Ground state of 26 particles with the Coulomb repulsion 1/r on a spherical cap

26 identical classical particles lie on the part z ≥ 1/2 of the sphere ρ² + z² = 1 (ρ is the distance from the z axis). Each of the 325 pairs adds v = 1/r, with r the straight-line distance. Enclose the lowest energy E₀ over all configurations.

Bounds, including the cost of any other n, are rounded outwards (lower ones down, upper ones up). Gaps come from the printed bounds, and shares of the gap are rounded so that they add up.

The tangent in r² at r = 1.25 gives v ≥ 1.2 − 0.256r² (rounded outwards). All points lie in a ball of squared radius 0.75, so Σ_pairs r² ≤ 507, and E₀ ≥ 260. A regular 26-gon at ρ = 0.86 has the distances 0.207, 0.412, 0.61, 0.799, 0.977, 1.141, 1.287, 1.416, 1.523, 1.608, 1.67, 1.707, 1.72. Unrounded, they give v = 4.823, 2.429, 1.640, 1.251, 1.023, 0.8768, 0.7767, 0.7064, 0.6566, 0.6218, 0.5988, 0.5857, 0.5814, so E₀ ≤ 423.3.

The best of 600 numerical descents (point group C1), with its particles grouped by place on the meridian, and with distances and energies from the unrounded positions:
particles | ρ | z | azimuths φ (°) | nearest r | Σv within
1 | 0 | 1 | – | 0.57 | 0
7 | 0.546 | 0.838 | 43 94 146 197 249 300 351 | 0.47 | 29.5439
18 | 0.866 | 0.5 | 0 20 40 60 80 100 120 140 160 180 200 220 240 260 280 300 320 340 | 0.3 | 179.5596
Pairs between rows add 12.2876 (1 with 2), 18.0000 (1 with 3), 141.7448 (2 with 3). The total, verified and rounded up, gives E₀ ≤ 381.136.

Let K(x, x′) = Σ_m K_m(s, s′) cos m(φ − φ′), s being the place on the meridian. If each K_m is a positive semidefinite form in a few functions of s, then Σ_ij K, with i = j included, is a sum of squares. Subtracting it and sharing the one-body terms among the pairs gives E₀ ≥ 325 min [v − 2K(x, x′) + W(x) + W(x′)] with W = −K(x, x)/25. With functions adapted to the trial configuration above, a semidefinite program picks K at sampled positions, and the minimum is then bounded rigorously on small cells that cover all positions. Its dual, the relaxed optimum, is a pair distribution that no configuration need have. The table gives its (uncertified) particle count and mean z in zones cut midway between the rows above. Gaps are relative to 26a|v′(a)| = 86.7, with a = 0.300 the median nearest distance.
functions for m = 0, 1, … | relaxed optimum | lower bound | gap | seconds
4 2 2 1 1 | 0.07 at 0.99, 3.02 at 0.92, 22.91 at 0.5 | 343.8 | 43% | 5.0
5 3 2 2 2 1 1 1 | 0.05 at 0.99, 5.28 at 0.89, 20.67 at 0.5 | 366.4 | 17% | 7.9
6 5 4 4 3 3 2 2 1 1 1 1 | 1.06 at 0.99, 6.07 at 0.84, 18.87 at 0.5 | 378.52 | 3.0% | 8.0
8 7 6 6 5 5 4 4 4 3 3 2 2 1 1 1 1 | 1 at 1, 6.68 at 0.84, 18.32 at 0.5 | 381.014 | 0.14% | 14
11 10 9 8 8 7 7 6 6 6 5 5 4 4 3 3 2 2 2 1 1 1 1 | 1 at 1, 6.72 at 0.84, 18.28 at 0.5 | 381.047 | 0.10% | 23

A harmonic costs nothing on a thin ring where its own sum vanishes. On the trial's largest row, the unrounded angles give Σ_ij cos m(φ − φ′) = 0, 0, 4×10⁻⁸, 3×10⁻⁶, 0, 0, 0.01, 0, 0, 0, 0.01, 0, 0, 3×10⁻⁵ for m = 1 to 14. Of the best kernel's gap of 0.089 (with shares from unrounded values), 22% is the trial's Σ_ij K, led by m = 0 (21%). Passing from sampled positions to whole cells loses 59%, and the rest is pairs above the minimum.

The number n of particles with z > cos(3π/32) ≈ 0.957 is 1 in the trial and 1 in the best kernel's relaxed optimum. Once n is fixed, pairs with two, one or no particles there can have separate minima. For n = 1 a new kernel gives 25 × 1.174309 + 300 × 1.172307 ≥ 381.049. One more kernel is made for n = 0 and one for n = 2 to 26 together (98 s in all), and each n takes the best bound from any kernel, the earlier ones included:
n | E, at least
0 | 381.635
1 | 381.049
2 | 381.474
3 | 381.937
4 to 26 | 382.384
Every ground state thus has n = 1, and any other n costs at least 0.33 more. In all, 381.049 ≤ E₀ ≤ 381.136, a gap of 0.10% against the tangent's 140%.